From DQG towards DQG+T1+T2, one inequality at a time: GaS, (7e, 7o)

The bond length is set to 2.07 Å. H is the Coulomb Hamiltonian of 7 electrons in the 7 natural orbitals of a ²A₁ CASSCF/def2-SVP solution, with 20 inner orbitals (11 a₁, 1 a₂, 4 b₁, 4 b₂) kept full. This finite model is defined by its integrals in double precision, and its lower bounds say nothing about the continuum.

Orbitals (C2v labels; main atomic weights):
1 (b₁), 2 (b₂): π; S 3p 82%, Ga 4p 17%
3 (a₁): σ; S 3p 49%, Ga 4s 39%
4 (a₁): nonbonding σ; Ga 4p 39%, Ga 4s 36%
5 (b₁), 6 (b₂): π*; Ga 4p 68%, S 3p 17%, non-valence 15%
7 (a₁): σ*; Ga 4p 32%, S 3p 21%, non-valence 29%

The determinant Φ with occupations |2221000⟩ and unpaired spins up lies at −2320.4031 hartree. E is H's lowest doublet eigenvalue, in millihartree (mEh) from there, and −E will be called the correlation energy. Starting from the DQG lower bound, how much does each short violated inequality of type T1 or T2 buy?

Energy bounds are rounded outwards (lower ones down, upper ones up). The gaps and percentages that follow come from the printed numbers.

⟨H⟩ is linear in the one- and two-electron density matrices (the moments), so its minimum under conditions that every state obeys is a lower bound, here certified in interval arithmetic. The minimizing moments are called the optimum. With annihilators a, occupations n = a†a and their total N, ⟨B†B⟩ ≥ 0 for any linear combination B of monomials aa (D), a†a† (Q) or a†a (G). For aaa (T1) or a†aa (T2), the three-electron terms cancel in ⟨B†B + BB†⟩ ≥ 0. With S_z = S = 1/2, the sum rules are ⟨X(N↑ − 4)⟩ = ⟨X(N↓ − 3)⟩ = ⟨XS₊⟩ = 0 for X = 1 or a†a.

Full CI (208 ²A₁ functions) gives a state Ψ with the leading weights |2221000⟩ 0.935, |1121110⟩ 0.0094, |0221200⟩ 0.0065, |2021020⟩ 0.0065, |1212100⟩ 0.0063, |2112010⟩ 0.0063 and occupations 1.961, 1.961, 1.954, 1.011, 0.044, 0.044, 0.026. Ψ proves E ≤ −67.433 and is numerically exact, so a lower bound's gap to that is its own slack. DQG gives E ≥ −74.80, a gap of 11% of the correlation energy, and DQG+T1+T2 gives E ≥ −67.690 (0.38%, in 3.7 s). Each step below finds a few monomials that expose a violation in the last optimum, imposes the condition on all their combinations (a small block of its matrix), and minimizes again. Progress is given as a share of the way from DQG to DQG+T1+T2. Moments are uncertified, and those of the DQG optimum include the occupations 1.945, 1.945, 1.949, 1.023, 0.053, 0.053, 0.032.

Step 1. The optimum violates T2 on orbitals 1, 2 [π] and 5, 6 [π*]. Take B₁ = a†₂↓a₆↑a₁↑ and B₂ = a†₆↓a₆↑a₅↑ (braces are anticommutators).
rounded mean of | Ψ | DQG
{B₁†, B₁} = n₁↑(1−n₂↓)n₆↑ + (1−n₁↑)n₂↓(1−n₆↑) = n₂↓ − n₁↑n₂↓ + n₁↑n₆↑ − n₂↓n₆↑ | 0.022 | 0.031
{B₂†, B₂} = n₅↑n₆↑(1−n₆↓) + (1−n₅↑)(1−n₆↑)n₆↓ | 0.008 | −0.001
{B₁†, B₂} = [n₆↑ + (1−n₆↑)]a†₁↑a†₆↓a₅↑a₂↓ = a†₁↑a†₆↓a₅↑a₂↓ | 0.012 | 0.012
The last column's −0.001 for B₂ is already impossible, and the cross term makes it worse. For B = B₁ − 2B₂, ⟨B†B + BB†⟩ = 0.031 − 4×0.001 − 4×0.012 = −0.021, against 0.006 in Ψ. Then E ≥ −74.70, up by 0.10, and 1.4% of the way.

Step 2. The optimum violates T2 on orbitals 1 [π] and 5, 6 [π*]. For B = a†₆↑a₅↓a₁↓, {B†, B} = n₁↓n₅↓(1−n₆↑) + (1−n₁↓)(1−n₅↓)n₆↑ = n₆↑ + n₁↓n₅↓ − n₁↓n₆↑ − n₅↓n₆↑ has the mean 0.003 in Ψ, but −0.005 in that optimum. Then E ≥ −74.67, up by 0.03, and 1.8% of the way.

Step 3. The optimum violates T2 on orbitals 1, 2 [π] and 5, 6 [π*]. Take B₁ = a†₁↓a₅↑a₂↑ and B₂ = a†₅↓a₆↑a₅↑.
rounded mean of | Ψ | after step 2
{B₁†, B₁} = (1−n₁↓)n₂↑n₅↑ + n₁↓(1−n₂↑)(1−n₅↑) = n₁↓ − n₁↓n₂↑ − n₁↓n₅↑ + n₂↑n₅↑ | 0.022 | 0.028
{B₂†, B₂} = n₅↑(1−n₅↓)n₆↑ + (1−n₅↑)n₅↓(1−n₆↑) | 0.008 | −0.001
{B₁†, B₂} = −[n₅↑ + (1−n₅↑)]a†₂↑a†₅↓a₆↑a₁↓ = −a†₂↑a†₅↓a₆↑a₁↓ | −0.012 | −0.012
The last column's −0.001 for B₂ is already impossible, and the cross term makes it worse. For B = B₁ + 2B₂, ⟨B†B + BB†⟩ = 0.028 − 4×0.001 − 4×0.012 = −0.024, against 0.006 in Ψ. Then E ≥ −74.55, up by 0.12, and 3.5% of the way.

Step 4. The optimum violates T2 on orbitals 3 [σ], 4 [nonbonding σ] and 7 [σ*]. Take B₁ = a†₄↓a₄↑a₃↑ and B₂ = a†₃↓a₇↑a₃↑.
rounded mean of | Ψ | after step 3
{B₁†, B₁} = n₃↑n₄↑(1−n₄↓) + (1−n₃↑)(1−n₄↑)n₄↓ = n₄↓ + n₃↑n₄↑ − n₃↑n₄↓ − n₄↑n₄↓ | 0.964 | 0.956
{B₂†, B₂} = n₃↑(1−n₃↓)n₇↑ + (1−n₃↑)n₃↓(1−n₇↑) | 0.006 | 0.003
{B₁†, B₂} = −[n₃↑ + (1−n₃↑)]a†₃↓a†₄↑a₇↑a₄↓ = −a†₃↓a†₄↑a₇↑a₄↓ | −0.064 | −0.081
In the last column the cross term's size exceeds the Cauchy–Schwarz limit √(0.956×0.003) = 0.054. For B = B₁ + 9B₂, ⟨B†B + BB†⟩ = 0.956 + 81×0.003 − 18×0.081 = −0.259, against 0.298 in Ψ. Then E ≥ −74.45, up by 0.10, and 4.9% of the way.

Step 5. The optimum violates T1 on orbitals 2 [π], 3 [σ] and 6 [π*]. Take B₁ = a₆↑a₃↓a₃↑ and B₂ = a₆↑a₂↓a₂↑.
rounded mean of | Ψ | after step 4
{B₁†, B₁} = n₃↑n₃↓n₆↑ + (1−n₃↑)(1−n₃↓)(1−n₆↑) = 1 − n₃↑ − n₃↓ − n₆↑ + n₃↑n₃↓ + n₃↑n₆↑ + n₃↓n₆↑ | 0.0182 | 0.0215
{B₂†, B₂} = n₂↑n₂↓n₆↑ + (1−n₂↑)(1−n₂↓)(1−n₆↑) | 0.0033 | 0.0003
{B₁†, B₂} = [n₆↑ + (1−n₆↑)]a†₃↑a†₃↓a₂↓a₂↑ = a†₃↑a†₃↓a₂↓a₂↑ | 0.0057 | 0.0083
In the last column the cross term's size exceeds the Cauchy–Schwarz limit √(0.0215×0.0003) = 0.0025. For B = B₁ − 2B₂, ⟨B†B + BB†⟩ = 0.0215 + 4×0.0003 − 4×0.0083 = −0.0105, against 0.0086 in Ψ. Then E ≥ −74.44, up by 0.01, and 5.1% of the way.

Step 6. The optimum violates T1 on orbitals 2 [π], 3 [σ], 4 [nonbonding σ] and 6 [π*]. Take B₁ = a₆↓a₆↑a₄↓ and B₂ = a₆↓a₃↑a₂↓.
rounded mean of | Ψ | after step 5
{B₁†, B₁} = n₄↓n₆↑n₆↓ + (1−n₄↓)(1−n₆↑)(1−n₆↓) = 1 − n₄↓ − n₆↑ − n₆↓ + n₄↓n₆↑ + n₄↓n₆↓ + n₆↑n₆↓ | 0.9556 | 0.9398
{B₂†, B₂} = n₂↓n₃↑n₆↓ + (1−n₂↓)(1−n₃↑)(1−n₆↓) | 0.0010 | −0.0008
{B₁†, B₂} = [n₆↓ + (1−n₆↓)]a†₄↓a†₆↑a₃↑a₂↓ = a†₄↓a†₆↑a₃↑a₂↓ | −0.0220 | −0.0434
The last column's −0.0008 for B₂ is already impossible, and the cross term makes it worse. For B = B₁ + 13B₂, ⟨B†B + BB†⟩ = 0.9398 − 169×0.0008 − 26×0.0434 = −0.3238, against 0.5526 in Ψ. Then E ≥ −74.41, up by 0.03, and 5.5% of the way.

Step 7. The optimum violates T1 on orbitals 1 [π], 3 [σ] and 5 [π*]. Take B₁ = a₅↓a₃↓a₃↑ and B₂ = a₅↓a₁↓a₁↑.
rounded mean of | Ψ | after step 6
{B₁†, B₁} = n₃↑n₃↓n₅↓ + (1−n₃↑)(1−n₃↓)(1−n₅↓) = 1 − n₃↑ − n₃↓ − n₅↓ + n₃↑n₃↓ + n₃↑n₅↓ + n₃↓n₅↓ | 0.0182 | 0.0181
{B₂†, B₂} = n₁↑n₁↓n₅↓ + (1−n₁↑)(1−n₁↓)(1−n₅↓) | 0.0033 | 0.0014
{B₁†, B₂} = [n₅↓ + (1−n₅↓)]a†₃↑a†₃↓a₁↓a₁↑ = a†₃↑a†₃↓a₁↓a₁↑ | 0.0057 | 0.0086
In the last column the cross term's size exceeds the Cauchy–Schwarz limit √(0.0181×0.0014) = 0.0050. For B = B₁ − 2B₂, ⟨B†B + BB†⟩ = 0.0181 + 4×0.0014 − 4×0.0086 = −0.0107, against 0.0086 in Ψ. Then E ≥ −74.38, up by 0.03, and 5.9% of the way.

Step 8. The optimum violates T1 on orbitals 1 [π], 3 [σ] and 5 [π*]. Take B₁ = a₅↑a₃↓a₃↑ and B₂ = a₅↑a₁↓a₁↑.
rounded mean of | Ψ | after step 7
{B₁†, B₁} = n₃↑n₃↓n₅↑ + (1−n₃↑)(1−n₃↓)(1−n₅↑) = 1 − n₃↑ − n₃↓ − n₅↑ + n₃↑n₃↓ + n₃↑n₅↑ + n₃↓n₅↑ | 0.0182 | 0.0206
{B₂†, B₂} = n₁↑n₁↓n₅↑ + (1−n₁↑)(1−n₁↓)(1−n₅↑) | 0.0033 | 0.0010
{B₁†, B₂} = [n₅↑ + (1−n₅↑)]a†₃↑a†₃↓a₁↓a₁↑ = a†₃↑a†₃↓a₁↓a₁↑ | 0.0057 | 0.0083
In the last column the cross term's size exceeds the Cauchy–Schwarz limit √(0.0206×0.0010) = 0.0045. For B = B₁ − 2B₂, ⟨B†B + BB†⟩ = 0.0206 + 4×0.0010 − 4×0.0083 = −0.0086, against 0.0086 in Ψ. Then E ≥ −74.36, up by 0.02, and 6.2% of the way.

Some later steps, taken in the same way:
step | type | the block's lowest eigenvalue | E ≥ | of the way | gap over −E
10 | T1 | −0.0019 | −74.30 | 7.0% | 10%
15 | T1 | −0.0018 | −73.98 | 12% | 9.7%
20 | T1 | −0.00089 | −73.90 | 13% | 9.6%
30 | T2 | −0.00058 | −73.77 | 14% | 9.4%
40 | T1 | −0.00093 | −73.53 | 18% | 9.0%

At step 10, withdrawing the block of step 1, 2, 3, 4, 5, 6, 7 or 8 would cost 0.09, under 0.01, 0.09, 0.08, 0.02, 0.01, 0.06 or 0.01 mEh. After step 40, the whole matrices still have an eigenvalue of −0.0051 in T1 and −0.0082 in T2.